Two proposed lower bounds for masses 3, 1 and 1 and charges −1, −1/2 and 2

In the 3D continuum (ħ = 1), three particles with masses 3, 1 and 1 and charges −1, −1/2 and 2 have
H = p₁²/6 + p₂²/2 + p₃²/2 + 1/(2r₁₂) − 2/r₁₃ − 1/r₂₃.
E is the bottom of the spectrum at zero total momentum, with no exchange symmetry imposed.
Test these claims.
(a) Particle 1 has at least −3/2, and screens particle 2's attraction from 1 to 1/2, so E ≥ −3/2 − (1/2)·(1/2)²/2.
(b) With reduced masses 3/4 and 1/2, the cross term p₁·p₂ vanishes for s orbitals and the repulsion is positive, so E ≥ −3/2 − 1/4.

Final and intermediate bounds are rounded outwards (lower ones down, upper ones up), with their coefficients rounded in the safe direction and the masses around a fixed centre up. The gap comes from the printed bounds.

1. A trial state. Any state's mean energy bounds E from above. Put r₁₂ = x + y, r₁₃ = x + z, r₂₃ = y + z, with volume r₁₂r₁₃r₂₃ dx dy dz. For the weight exp(−αx − βy − γz), let Π = αβγ. In units of 1/Π³, the overlap (the integral of 1) is 2(α + β + γ)(αβ + αγ + βγ) − 4Π, and the integral of 1/r₁₂ is 2α²β² + (α + β + γ)Π. By parts, ψ = e^(−F) has ⟨p²⟩ = ⟨∇²F⟩/2. Take ψ = exp(−r₁₂/2 − 4r₁₃ − r₂₃/2).
ψ² has (α, β, γ) = (9, 2, 9), Π = 162 and overlap 2·20·117 − 4·162 = 4032. 1/r₁₂ gives 2·18² + 3240 = 3888, 1/r₁₃ gives 2·81² + 3240 = 16362 and 1/r₂₃ gives 2·18² + 3240 = 3888.
Then p₁² gives (1/2)·3888 + 4·16362 = 67392, p₂² gives (1/2)·3888 + (1/2)·3888 = 3888 and p₃² gives 4·16362 + (1/2)·3888 = 67392. The kinetic energy is (1/6)·67392 + (1/2)·3888 + (1/2)·67392 = 46872 and the net attraction is −(1/2)·3888 + 2·16362 + 3888 = 34668.
Multiplying the exponents by λ gives ⟨H⟩ ≤ 11.625λ² − 8.59821λ. At λ ≈ 0.3698, E ≤ −8.59821²/(4·11.625) ≤ −1.5898.

2. A bound that holds. Since p₃² = (p₁ + p₂)² = 0.35p₁² − 7p₂²/13 + (20/13)(0.65p₁ + p₂)², the kinetic energy is at least that of masses 1.47 and 13/6 around a fixed centre. Without 1/(2r₁₂) the ground state is exp(−2.94r₁₃ − 13r₂₃/6), at −2.94 − 13/12 = −1207/300, and the next level is 13/16 higher. The bare ground state has ⟨r₁₂⟩ = 3/5.88 + 3/(13/3) − (3·2.94² + 7·2.94·(13/6) + 3·(13/6)²)/(2·(383/75)³) ≤ 0.8849, so by Cauchy–Schwarz 1/(2r₁₂) is at least (1/2)/0.8849 times its projector. That lifts this one state and leaves the next level where it is.
E ≥ −1207/300 + min((1/2)/0.8849, 13/16) ≥ −3.4583.

3. The claims.
(a) comes to −1.5625, and is false: the trial state lies at least 0.0273 below it. By Newton's theorem 1/(2r₂₃) is the most that a spherical cloud can repel, so this is an upper bound.
(b) comes to −1.75, which the bounds here don't decide. The argument fails. The term p₁·p₂ takes both signs, and a correlated state can make it negative.

Result: −3.4583 ≤ E ≤ −1.5898. The gap is 118% of the trial state's total binding, 1.5898.